A moment hierarchy for spins 1 on an 11-site fragment of the face-centred cubic lattice

All 11 sites have spin s = 1. H = Σ J Sᵢ·Sⱼ over 18 bonds:
J = 1 on 1–3, 1–8, 1–10, 2–4, 2–9, 2–11, 3–5, 3–8, 3–10, 4–6, 4–9, 4–11, 5–10, 6–11, 7–8, 7–9, 8–10, 9–11
It has 177,147 states and 8 site symmetries. Enclose its ground-state energy E₀.

Bounds are rounded outwards (lower ones down, upper ones up). Gaps and percentages come from the printed bounds.

Luttinger–Tisza. As a matrix, J + diag(μ) ⪰ 0 for μ = 1 on {1,2} and 2 on {3…11}. Then H + ½Σ μSᵢ² is a sum of squares, and E₀ ≥ −½Σ μ s(s+1) = −½(2×1×2 + 9×2×2) ≥ −20.000. With s² instead, unentangled states have ⟨H⟩ ≥ −10.000.

Or split H into solvable pieces and their symmetry images, and add up the minima. S(A) sums the spins on the sites A:
  0.5 S(1,3,8,10)² ≥ 0; likewise S(2,4,9,11)²
  S₅·S(3,10) ≥ −1×(2 + 1) = −3; likewise S₆·S(4,11)
  S₇·S(8,9) ≥ −1×(2 + 1) = −3
Subtract the squares' s(s+1) terms, 4×2 = 8. So E₀ ≥ −2×3 − 3 − 8 = −17. Luttinger–Tisza's optimum would make S₅·S(3,10) ≈ −4.0, below its minimum.

From above, couple spins of sizes a and b to c (a ⊗ b → c), step by step. In a coupled state Sᵢ acts as gᵢS(A) (projection theorem), with g = 1 at first. Joining A to B adds the energy K times the product S(A)·S(B), where K = Σ J gᵢgⱼ over the bonds between them:
  Align S(1,5,8) to 3: g = 1/3, inner bonds 1×1 = 1.
  Align S(2,6,9) to 3: g = 1/3, inner bonds 1×1 = 1.
  Align S(3,10) to 2: g = 1/2, inner bonds 1×1 = 1.
  Align S(4,11) to 2: g = 1/2, inner bonds 1×1 = 1.
  S(2,6,9) with S(4,11), 3 ⊗ 2 → 1: product (2 − 12 − 6)/2 = −8, K = 6×1×(1/3)×(1/2) = 1, energy −8; g scales by (12 − 8)/2 = 2 and −1.
  S(1,5,8) with S(3,10), 3 ⊗ 2 → 1: product (2 − 12 − 6)/2 = −8, K = 6×1×(1/3)×(1/2) = 1, energy −8; g scales by (12 − 8)/2 = 2 and −1.
  S(1,3,5,8,10) with S(2,4,6,9,11), 1 ⊗ 1 → 2: product (6 − 2 − 2)/2 = 1, K = 0, energy 0; g scales by 1/2 and 1/2.
  S(1…6,8,9,10,11) with S₇, 2 ⊗ 1 → 1: product (2 − 6 − 2)/2 = −3, K = 2×1×(1/3) = 2/3, energy −2.
So E₀ ≤ 4×1 − 2×8 − 2 = −14, with S = 1.

Matrix-product states of spin 1 keeping 10 and 30 multiplets (0.7 s) certify E₀ ≤ −14.654 and −14.654. From below, minimize ⟨H⟩ over moments that obey ⟨O†O⟩ ≥ 0 for O in a growing span of operators, and two commutator conditions that any ground state meets. Quadratics are Sᵢ·Sⱼ, Sᵢ×Sⱼ and the symmetric traceless tensors SᵢᵃSⱼᵇ (also with i = j). Gaps are relative to the best trial energy, −14.654:
  the identity and the 11 spins, which is Luttinger–Tisza with the best μ (21 moments, <0.1 s): E₀ ≥ −20.000, gap 36%
  + quadratics on the 18 bonds (164 moments, <0.1 s): E₀ ≥ −15.109, gap 3.1%
  + quadratics on 29 pairs within distance 2 (307 moments, 0.2 s): E₀ ≥ −14.967, gap 2.1%
  + quadratics on all 55 pairs (442 moments, 0.4 s): E₀ ≥ −14.882, gap 1.6%
  + ⟨[H, Sᵢ·Sⱼ×Sₖ]⟩ = 0 (442 moments, 0.4 s): E₀ ≥ −14.863, gap 1.4%
  + ⟨[O†, [H, O]]⟩ ≥ 0 (442 moments, 1 s): E₀ ≥ −14.844, gap 1.3%
  + Sᵢ(Sⱼ·Sₖ) and Sᵢ·Sⱼ×Sₖ on connected sites (1260 moments, 3 s): E₀ ≥ −14.679, gap 0.17%
So −1.3345 ≤ E₀/11 ≤ −1.3321. Entanglement gains at least −10 + 14.654 = 4.654, and the enclosure's width, 0.025, is 0.54% of that.

The quadratics gain 5.118 in reaching −14.882. That bound falls to −15.180 (6% of the gain lost) without Sᵢ·Sⱼ, falls to −16.990 (41% of the gain lost) without Sᵢ×Sⱼ and falls to −14.890 (under 1% of the gain lost) without the tensors.

Uncertified mean ⟨Sᵢ·Sⱼ⟩ in the last relaxation (trial state in brackets), for 25 of the 55 pairs:
  distance 1: −1.334 (−1.338) on 4 pairs like 1–3, 0.690 (0.711) on 2 pairs like 1–8, −1.388 (−1.385) on 4 pairs like 3–5, −1.088 (−1.094) on 4 pairs like 3–8, 1.000 (1.000) on 2 pairs like 3–10, −1.409 (−1.403) on 2 pairs like 7–8
  distance 2: 0.971 (0.976) on 2 pairs like 1–5
  distance 3: 0.379 (0.396) on 2 pairs like 1–9
  distance 4: 0.391 (0.397) on 1–2
  distance 5: 0.390 (0.400) on 2 pairs like 1–6
The pieces' gap of 16% arises as the trial state's unrounded correlations give 0.5 S(1,3,8,10)² ≈ 0.85 against 0, S₅·S(3,10) ≈ −2.77 against −3 and S₇·S(8,9) ≈ −2.81 against −3.

With ⟨H⟩ at most the trial energy, quadratics and commutators certify that in any ground state ⟨Sᵢ·Sⱼ⟩, averaged over the 2 pairs like 3–10, is in [0.743, 1], out of [−2, 1]. Likewise S(S+1) ≤ 2.8, so the total spin is at most 1.